Effective mass along ∇x from the ground state's density, in a body-centred tetragonal lattice with space group I4/mmm

In the infinite continuum, H = −∇² + (∇²√ρ)/√ρ has ground state √ρ, where

ρ = 1 − 0.6 C₁ + 0.5 C₂
C₁ = cos x cos z + cos y cos z
C₂ = cos x cos y

The coordinates are the phases of the reciprocal basis vectors, in which ∇² = ∂x² + ∂y² + 0.75∂z². For small k along ∇x the lowest band is φ|k|². Bound φ = m/m*, which is also a mean-field condensate's superfluid fraction at this density.

Bounds are rounded outwards (lower ones down, upper ones up). Percentages come from the printed numbers.

For periodic u, the state √ρ exp(iκ(x + u)) has energy κ²J, where J = ⟨ρ|∇(x + u)|²⟩ is a mean over the cell. The best u is exact to order κ², so φ = min J. Subdivision and a term-by-term estimate prove 0.29 ≤ ρ ≤ 2.7, so φ ≥ 0.29. By Cauchy–Schwarz, any conserved current also gives a lower bound. A uniform one gives φ ≥ 1/⟨1/ρ⟩ ≥ 0.80, and straight streamlines (Leggett) the mean of each line's harmonic mean, φ ≥ 0.86. At fixed x, ρ averages to 1, so no u(x) improves on φ ≤ 1.

Any u has a residual r = ∇·ρ∇(x + u), and correcting it would lower J by exactly ⟨r (−∇·ρ∇)⁻¹ r⟩. Replacing ρ there by its extremes puts the minimum between J − R/0.29 and J − R/2.7, where R = ⟨r (−∇²)⁻¹ r⟩. These eight waves are needed, with −∇²f = tf:

wave | t | mean square
f₁ = sin x cos z | 1.75 | 1/4
f₂ = sin x cos y | 2 | 1/4
f₃ = sin 2x | 4 | 1/2
f₄ = sin x cos y cos 2z | 5 | 1/8
f₅ = sin 2x cos y cos z | 5.75 | 1/8
f₆ = sin x cos 2y cos z | 5.75 | 1/8
f₇ = sin 2x cos 2z | 7 | 1/4
f₈ = sin 2x cos 2y | 8 | 1/4

∇x·∇C₁ = −f₁ and ∇x·∇C₂ = −f₂. So u = 0 has r = 0.6 f₁ − 0.5 f₂ and R = 0.6²×(1/4)/1.75 + 0.5²×(1/4)/2 ≈ 0.08268, giving 0.714 ≤ φ ≤ 0.970, which gains nothing from below. Next vary u in f₁ and f₂.

−∇·(C₁∇f₁) = (1/2) f₂ + (1/2) f₃ + (5/4) f₄ + (7/8) f₇
−∇·(C₂∇f₁) = (11/8) f₅
−∇·(C₁∇f₂) = (1/2) f₁ + (3/2) f₅ + (3/2) f₆
−∇·(C₂∇f₂) = (1/2) f₃ + f₈

With coefficients c₁ and c₂, J = 1 − 0.3 c₁ + 0.25 c₂ + 0.4375 c₁² − 0.15 c₁c₂ + 0.5 c₂². Near its minimum, u = 0.31 f₁ − 0.2 f₂ has J ≈ 0.9283 and
r = −0.0025 f₁ − 0.007 f₂ + 0.143 f₃ + 0.2325 f₄ − 0.393125 f₅ − 0.18 f₆ + 0.16275 f₇ + 0.1 f₈.
Then R ≈ 0.00924 (its largest parts being 36% from f₅, 28% from f₃ and 15% from f₄), so 0.896 ≤ φ ≤ 0.925. The best u has the symmetry of ∇x·∇ρ, and all such waves up to a cutoff give:

symmetrized waves in u | J ≤ | φ ≥ | φ ≤ | width/(1 − φ) | time
2 with t ≤ 2 | 0.929 | 0.896 | 0.925 | 36% | 16 ms
6 with t ≤ 5.75 | 0.9217 | 0.9170 | 0.9212 | 5.3% | 35 ms
15 with t ≤ 11.75 | 0.92034 | 0.91976 | 0.92028 | 0.65% | 1 ms
33 with t ≤ 20 | 0.920176 | 0.920111 | 0.920169 | 0.073% | 14 ms
73 with t ≤ 36 | 0.9201581 | 0.9201532 | 0.9201576 | 0.0055% | 2 ms
162 with t ≤ 62 | 0.92015665 | 0.92015649 | 0.92015663 | 0.00018% | 4 ms

So 1.08677149 ≤ m*/m ≤ 1.08677167. Second order in ρ − 1 gives 1 − 0.08268, which is provably too low, by about 3.6% of 1 − φ. Along ∇z, φ lies in [0.9214, 0.9215], so that direction is lighter.

Changing the modulation gives:

ρ | second order | certified φ
1 − 0.3 C₁ + 0.25 C₂ | 0.9793 | [0.9802, 0.9803]
1 + 0.3 C₁ − 0.25 C₂ | 0.9793 | [0.9761, 0.9762]
1 + 0.5 C₂ | 0.9688 | [0.9676, 0.9677]